The Hartree–Fock weight in quartet BeN, from energy moments

BeN has a bond of 1.61 Å, with z pointing from Be to N. Ĥ is the Coulomb Hamiltonian of 7 electrons (4 more are frozen) in 8 orbitals: 3σ² 4σ² 1π² 5σ¹ of Hartree–Fock (ROHF) in cc-pVTZ, and the 3 virtual combinations closest to the ANO-RCC-MB space. Its rounded integrals define a finite-basis problem, not the continuum one. Energies are in mEh, with totals counted from E(ROHF) = −69.006 Eh. The spin-averaged Fock levels are 3σ −969 (81% on N), 4σ −463 (91% on N), 1π −174 (92% on N), 5σ −131 (98% on Be), 2π 163 (92% on Be) and 6σ 429 (74% on Be). Percentages are uncertified weights of orbitals on atoms and, below, of vectors in excitations i → a of the ROHF determinant (only the largest are listed).

ψ is the lowest of 352 ⁴A₂ states (in C₂v), with energy E₀. Bound w = |⟨Φ|ψ⟩|², for the ROHF determinant Φ, from its Lanczos coefficients a_k (diagonal) and b_k, which encode its energy moments, and a sharp floor under the second level. Bounds are rounded outwards. Widths are taken from the printed bounds; other table entries, intermediate steps and diagnostics use unrounded values.

As exceptions, (V/D)², the share of the variance and the share of the slack come from the printed numbers.

The second ⁴A₂ level (67% 4σ → 5σ), rounded down, is β = 138. A verified Cholesky factorization of Ĥ − β plus a rank-one term proves that only ψ lies below it (this step needs the whole matrix, and is not timed below). So w is Φ's whole weight below 138. These are the heaviest excitations in ψ, each with the norm V and mean energy D of its part of ĤΦ, and the first-order weight (V/D)² (all uncertified):
excitation | coupling V | energy D | (V/D)² | weight in ψ
4σ 5σ → 2π² | 24 | 488 | 0.0024 | 0.0051
4σ → 5σ | 0 | – | 0 | 0.0042
4σ 1π → 2π 6σ | 61 | 1108 | 0.0030 | 0.0036
4σ 5σ → 1π 2π | 10 | 244 | 0.0017 | 0.0031
3σ → 6σ | 48 | 1082 | 0.0020 | 0.0023

Their V² make up 22% of the variance, b₁² = 173.87². With a₁ = 0, Cantelli's inequality gives w ≥ 138²/(138² + 173.87²) ≈ 0.386. Next, a₂ = 1387.79, so the Ritz values are 693.895 ∓ √(693.895² + 173.87²) = −21.45 and 1409.24. As E₀ is below the first, averaging (Ĥ − 1409.24)² in Φ gives w ≤ (173.87² + 1409.24²)/1430.69² ≈ 0.986 (Gauss). For the other side, the pivots of the Lanczos matrix minus β start from d₁ = −138, with d₂ = 1387.79 − 138 + 173.87²/138 = 1468.9. Closing the chain with a* = β + b₂²/d₂ = 138 + 607.58²/1468.9 = 389.3 makes β an eigenvalue, with the levels −50.5, 138 and 1689.6 (Gauss–Radau) and the lowest eigenvector (1, −0.2903, 0.4011). No spectrum with these moments has less weight below β (Chebyshev–Markov–Stieltjes), so w ≥ 1/(1 + 0.2903² + 0.4011²) ≈ 0.803.

Repeating this for 10 steps (0.8 ms to find a_k and b_k), the lowest levels also enclose E₀ (Lehmann, Ritz). The last column uses the uncertified w = 0.95939:
k | a_k | b_k | d_k | a* | E₀ ≥ | E₀ ≤ | w ≥ | w ≤ | width/(1 − w)
1 | 0 | 174 | −138 | −81 | −219.1 | 0 | 0.386 | 1 | 15
2 | 1388 | 608 | 1469 | 389 | −50.5 | −21.4 | 0.803 | 0.986 | 4.5
3 | 1823 | 972 | 1434 | 797 | −33.4 | −24.9 | 0.909 | 0.978 | 1.7
4 | 2349 | 1353 | 1552 | 1317 | −29.7 | −26.0 | 0.939 | 0.974 | 0.86
5 | 2729 | 1527 | 1412 | 1790 | −28.7 | −26.7 | 0.948 | 0.970 | 0.54
6 | 3314 | 1471 | 1524 | 1558 | −28.19 | −27.20 | 0.953 | 0.967 | 0.34
7 | 2837 | 1293 | 1279 | 1446 | −27.97 | −27.48 | 0.9565 | 0.9639 | 0.18
8 | 2838 | 1458 | 1392 | 1666 | −27.88 | −27.62 | 0.9579 | 0.9622 | 0.11
9 | 3147 | 1488 | 1481 | 1633 | −27.83 | −27.69 | 0.9587 | 0.9612 | 0.062
10 | 2717 | 1196 | 1084 | 1457 | −27.800 | −27.737 | 0.9590 | 0.9604 | 0.034

At k = 3, 73% of the slack is in the lower bound, whose spectrum puts 0.075 at 138. The true second level has 0.011, and the heaviest excited levels have 0.011 at 138 (67% 4σ → 5σ), 0.0053 at 280 (76% 1π → 2π) and 0.0019 at 700 (33% 3σ 4σ → 1π 2π), uncertified. Lowering β to 55 or 5 would leave w ≥ 0.765 or 0.331. Knowing E₀ = −27.78 would give Eckart's w ≥ 138/165.78 ≈ 0.832, and Gordon's w ≤ 1/(1 + (27.78/173.87)²) ≈ 0.976, and then [0.939, 0.969] at k = 2, [0.953, 0.965] at k = 3 and [0.9566, 0.9619] at k = 4.

Varying Be–N, with new orbitals each time:
Be–N | b₁ | a₂ | b₂ | β | w ≥ (Cantelli) | w at k = 2 | w later | heaviest excitation
1.40 Å | 170 | 1553 | 658 | 166 | 0.488 | [0.856, 0.989] | [0.9713, 0.9750] at k = 7 | 0.28% 3σ 1π → 2π 6σ
1.61 Å | 174 | 1388 | 608 | 138 | 0.386 | [0.803, 0.986] | [0.9579, 0.9622] at k = 8 | 0.51% 4σ 5σ → 2π²
1.90 Å | 174 | 1105 | 559 | 84 | 0.188 | [0.611, 0.977] | [0.9128, 0.9162] at k = 11 | 1.7% 4σ → 5σ
2.20 Å | 175 | 827 | 530 | 34 | 0.036 | [0.279, 0.961] | [0.7873, 0.7911] at k = 13 | 6.3% 4σ → 6σ

So w falls at each step from 1.40 Å to 2.20 Å.